Pairing of 38 active electrons in levels of a periodic 3×3×3 tight-binding lattice: quasi-spin bounds

The model keeps four levels at ε = 0, 3, 6, 9 (in model units), with room for Ω = 1, 6, 12, 8 time-reversed pairs. All 38 electrons are paired (seniority 0). With p_j pairs in level j, and S₊ = Σ S_j₊ creating a pair in any state,
H = 6 p₂ + 12 p₃ + 18 p₄ − G S₊S₋, G = 0.5.
Bound the lowest energy E in this sector.

Bounds are rounded outwards (lower ones down, upper ones up), and the terms that go into them to the safe side. Gaps come from the printed numbers, unless stated otherwise.

The levels are quasi-spins 1/2, 3, 6, 4, with S_j₊S_j₋ = p_j(Ω_j − p_j + 1). The Fermi sea p = (1, 6, 12, 0) gives E ≤ 180 − 0.5·(1·1 + 6·1 + 12·1) = 170.5. The total quasi-spin is ≤ 27/2, so its Casimir gives S₊S₋ ≤ 19·9 = 171 and E ≥ 180 − 0.5·171 = 94.5. The state φ that attains 171 fills each level to 19/27, and has energy (19/27)·324 − 85.5 ≤ 142.5.

Schur complement. The state φ draws 19 of 27 places without replacement, so its energy variance is (19·8/26)·[4536/27 − (324/27)²] ≤ 140.31. Orthogonal to φ the quasi-spin is ≤ 25/2, so S₊S₋ ≤ 18·8 and H ≥ 180 − 0.5·144 = 108. The lower root of (142.5 − E)(108 − E) = 140.31 gives E ≥ 104.3.

Cauchy–Schwarz. Here the hole ordering S₊S₋ = S₋S₊ + 11 does better. With weights w = 0.024, 0.193, 0.432, 0.351 of sum 1, S₋S₊ ≤ Σ S_j₋S_j₊/w_j, so H ≥ Σ f_j(p_j) − 5.5 with convex f_j:
f₁ = −(0.5/0.024)(p + 1)(1 − p), increments 20.8
f₂ = 6 p − (0.5/0.193)(p + 1)(6 − p), increments −4.4, 0.8, 6.0, 11.2, 16.4, 21.5
f₃ = 12 p − (0.5/0.432)(p + 1)(12 − p), increments 0.4, 2.7, 5.1, 7.4, …, 25.9
f₄ = 18 p − (0.5/0.351)(p + 1)(8 − p), increments 9.5, 12.3, 15.2, 18.0, 20.8, 23.7, 26.5, 29.4
The 19 smallest increments end at 20.8 (next: 20.8) and give p = (1, 5, 9, 4), so E ≥ 0 + 14.45 + 73.27 + 43.5 − 5.5 ≥ 125.7.

Two-level pieces. Write H as a sum of three pieces, each with one step of the spectrum and a share of G, so that E is at least the sum of their minima. With q pairs above level k, a piece is tridiagonal in q, for two quasi-spins that Perron–Frobenius makes maximal.
k | piece | quasi-spins | q | lowest ≥
1 | 6 q − 0.005 S₊S₋ | 1/2, 13 | 18 to 19 | 107.18
2 | 6 q − 0.185 S₊S₋ | 7/2, 10 | 12 to 19 | 46.99
3 | 6 q − 0.31 S₊S₋ | 19/2, 4 | 0 to 8 | −25.04
Piece 1 has diagonal (107.185, 113.24) and off-diagonal −0.005·(√152). Shifted by −107.18, its pivots are 0.00500, 5.3 > 0.
Piece 2 has diagonal (50.725, 56.54, 63.095, 70.39, 78.425, 87.2, 96.715, 106.97) and off-diagonal −0.185·(√728, √1176, √1350, √1280, √1020, √648, √266). Shifted by −46.99, its pivots are 3.74, 2.88, 2.13, 1.66, 5.07, 33.3, 49.1, 60 > 0.
Summing all three, E ≥ 129.13.

Barta. No off-diagonal element of H is positive, so E is at least the least local energy Hψ/ψ of any ψ > 0. With the amplitude Π x_j^p_j on each placement of the 19 pairs, Hψ/ψ = Σ 2ε_j p_j − G[19 + (Σ p_j/x_j)(Σ (Ω_j − p_j) x_j)]. For x = 1, 0.782, 0.556, 0.335, the five lowest of the 77 fillings p and the highest are
(1, 6, 12, 0): 180 − 0.5·(19 + 30.256·2.68) ≥ 129.95
(0, 0, 11, 8): 276 − 0.5·(19 + 43.665·6.248) ≥ 130.09
(1, 6, 4, 8): 228 − 0.5·(19 + 39.748·4.448) ≥ 130.10
(1, 0, 10, 8): 264 − 0.5·(19 + 42.8663·5.804) ≥ 130.10
(1, 5, 5, 8): 234 − 0.5·(19 + 40.268·4.674) ≥ 130.39
(0, 3, 12, 4): 234 − 0.5·(19 + 37.36·4.686) ≥ 136.96
So E ≥ 129.95.

The projected BCS state (S₁₊ + 0.74 S₂₊ + 0.49 S₃₊ + 0.3 S₄₊)¹⁹|0⟩/19! has a squared norm of about 5.46×10⁻⁶, the t¹⁹ coefficient of (1 + t) (1 + 0.5476 t)⁶ (1 + 0.2401 t)¹² (1 + 0.09 t)⁸. It has ⟨p⟩ ≈ 0.924, 5.21, 8.85, 4.01 and, from unrounded values, Σ 2ε_j⟨p_j⟩ ≤ 209.7422 and ⟨S₊S₋⟩ ≥ 153.567, so E ≤ 209.7422 − 0.5·153.567 ≤ 132.959. Barta's least and greatest local energies Hψ/ψ for a converged ψ > 0 (77 components, 10 ms) give 132.950 ≤ E ≤ 132.951, with ⟨p⟩ ≈ 0.923, 5.20, 8.87, 4.01. That upper bound is a gain of 37.549 on the sea, of which this projected state misses 0.021%.

The column G = 0.5 gives the gap from each lower bound above to 132.951, as a share of that gain. The other two use their own gains, and retuned, unrounded bounds.
method | G = 0.125 | G = 0.5 | G = 2 | time
Casimir | 3017% | 102% | 18% | <1 ms
Schur | 2947% | 76% | 2.6% | <1 ms
Cauchy–Schwarz | 5.7% | 19% | 12% | 80 ms
two-level pieces | 58% | 10% | 0.67% | 40 ms
Barta | 376% | 8.0% | 0.31% | 40 ms